Rydberg blockade on a 22-site patch of the kagome lattice, at detuning Δ = 2

22 atoms sit on a triangular grid of spacing 1 (dots are empty):
 .   .   .   1   .
   .   .   2   3
 4   .   5   .   6
   7   8   9  10
 .  11   .  12   .
  13  14  15  16
17   .  18   .  19
   .   .  20  21
 .   .   .  22   .
A radius of 1.9 blockades 56 pairs. No such pair may be doubly excited. In units of half the Rabi frequency, H = −Σ σˣᵢ − Δk on the allowed configurations, where k counts excited atoms and Δ = 2. Bound the lowest energy E₀.

Bounds, including those on Hψ/ψ, ⟨k⟩ and the cliques' levels, are rounded outwards (lower ones down, upper ones up). Widths come from the printed bounds.

Keeping the blockade only inside the cliques {1}, {2,3,5}, {4}, {6,9,10}, {7,8,11}, {12,15,16}, {13,14,17}, {18,20,21}, {19}, {22} enlarges the space, which can only lower the energy. Each clique is then a superatom whose drive grows as √size, with lowest level −(2 + √(4 + 4×3))/2 = −3 and −(2 + √(4 + 4×1))/2 > −2.415, so E₀ ≥ −6×3 − 4×2.415 = −27.66.

Off-diagonal elements are ≤ 0, so E₀ ≥ min Hψ/ψ for any ψ > 0 (Barta). The N(k) configurations with k excitations leave at most F(k) atoms free to be excited. Take ψ = 1.26ᵏ. Then Hψ/ψ (last column) is lowest for an excited set that leaves the most free:
k | N | such a set | its free atoms | F | −k/1.26 − 2k − 1.26F ≥
0 | 1 | {} | {1…22} | 22 | −27.72
1 | 22 | {1} | {4…22} | 19 | −26.74
2 | 175 | {1,4} | {5,6,9…22} | 16 | −25.75
3 | 646 | {1,4,5} | {6,11…22} | 13 | −24.77
4 | 1194 | {1,4,5,6} | {11…22} | 12 | −26.3
5 | 1146 | {1,4,5,6,17} | {11,12,15,16,18…22} | 9 | −25.31
6 | 606 | {1,4,5,6,11,17} | {12,16,18…22} | 7 | −25.59
7 | 210 | {1,4,5,6,11,12,17} | {18…22} | 5 | −25.86
8 | 55 | {1,4,5,6,11,12,17,18} | {19,22} | 2 | −24.87
9 | 10 | {1,4,5,6,11,12,17,18,19} | {22} | 1 | −26.41
10 | 1 | {1,4,5,6,11,12,17,18,19,22} | {} | 0 | −27.94
So this ψ gives E₀ ≥ −27.94. From above, ψ = 3.2ᵏ weights the rows by N×10.24ᵏ, mostly k = 6 (2.0%), k = 7 (7.1%), k = 8 (19.0%), k = 9 (35.3%) and k = 10 (36.2%). The unrounded weights give ⟨k⟩ ≥ 8.953, so E₀ ≤ −(2 + 2/3.2)⟨k⟩ ≤ −23.50.

Now let ψ be any function of k. Barta gives E₀ ≥ −25.62 if every ratio r(k) = ψ(k+1)/ψ(k) has F(k)r(k) ≤ 25.62 − 2k − k/r(k−1). Rounding each down:
  r(0) = 25.62/22 → 1.164
  r(1) = (25.62 − 2 − 1/1.164)/19 → 1.197
  r(2) = (25.62 − 4 − 2/1.197)/16 → 1.246
  r(3) = (25.62 − 6 − 3/1.246)/13 → 1.324
  r(4) = (25.62 − 8 − 4/1.324)/12 → 1.216
  r(5) = (25.62 − 10 − 5/1.216)/9 → 1.278
  r(6) = (25.62 − 12 − 6/1.278)/7 → 1.275
  r(7) = (25.62 − 14 − 7/1.275)/5 → 1.225
  r(8) = (25.62 − 16 − 8/1.225)/2 → 1.544
  r(9) = (25.62 − 18 − 9/1.544)/1 → 1.79
and finally 25.62 − 20 − 10/1.79 ≈ 0.033 ≥ 0. This is a tridiagonal eigenproblem with squared off-diagonals (k+1)F(k) = 22, 38, 48, 52, 60, 54, 49, 40, 18, 10. Rayleigh's upper bound replaces F(k) by its mean (k+1)N(k+1)/N(k), giving 22, 2²×175/22 ≈ 31.8, 3²×646/175 ≈ 33.2, 4²×1194/646 ≈ 29.6, 5²×1146/1194 ≈ 24.0, 6²×606/1146 ≈ 19.0, 7²×210/606 ≈ 17.0, 8²×55/210 ≈ 16.8, 9²×10/55 ≈ 14.7, 10²×1/10 ≈ 10.0.

Or each excited atom brings its own factor:
atoms | neighbours | factor | true occupation ≈
1, 22 | 1: {2,3} | 1.96 | 0.85
4, 17 | 4: {7,8} | 1.96 | 0.85
6, 19 | 6: {2,3,9,10} | 1.96 | 0.85
2, 20 | 2: {1,3,5,6,9} | 0.46 | 0.0001
3, 21 | 3: {1,2,5,6,10} | 0.46 | 0.0001
7, 13 | 7: {4,5,8,11,13} | 0.46 | 0.0001
5, 18 | 5: {2,3,7,8,9,10} | 1.96 | 0.85
10, 16 | 10: {3,5,6,9,12,16} | 0.46 | 0.0001
11 | 11: {7,8,9,13,14,15} | 1.96 | 0.85
12 | 12: {8,9,10,14,15,16} | 1.96 | 0.85
8, 14 | 8: {4,5,7,9,11,12,14} | 0.46 | <0.0001
9, 15 | 9: {2,5,6,8,10,11,12,15} | 0.46 | <0.0001
Of the 4066 configurations, none is worse than the first of these three:
  none excited, all free: −10×1.96 − 12×0.46 ≥ −25.120
  {1,4,5,6,11,12,17,18,19,22} excited, none free: −20 − 10/1.96 ≥ −25.103
  {3,7,9,14,16,20} excited, none free: −12 − 6/0.46 ≥ −25.044
So E₀ ≥ −25.120, against −27.94 with one factor.

Barta's and Rayleigh's bounds, each optimized separately, with parameters counted after symmetry and widths relative to the 4.1475 that driving provably gains below −20:
  ψ(k), from the two tridiagonal eigenvalues (10 parameters): [−25.6161, −23.5451], 50%
  a factor per excited atom (12 parameters): [−25.1008, −24.1472], 23%
  × a function of k (21 parameters): [−24.3750, −24.1472], 5.5%
  × a factor per free atom (31 parameters, 1 s): [−24.1592, −24.1474], 0.28%
  × pair factors at distance 2 in the blockade graph (73 parameters, 6 s): [−24.14835, −24.14750], 0.020%
  eigenvector (all 4066 configurations): [−24.14751, −24.14750]

Eigenvectors also give E₀ ≥ −22.0471 at Δ = 1.75 and −26.3052 at 2.25. By concavity in Δ, the ground state's ⟨k⟩ lies between 4(24.1475 − 22.0471) = 8.4016 and 4(26.3052 − 24.1475) = 8.6308.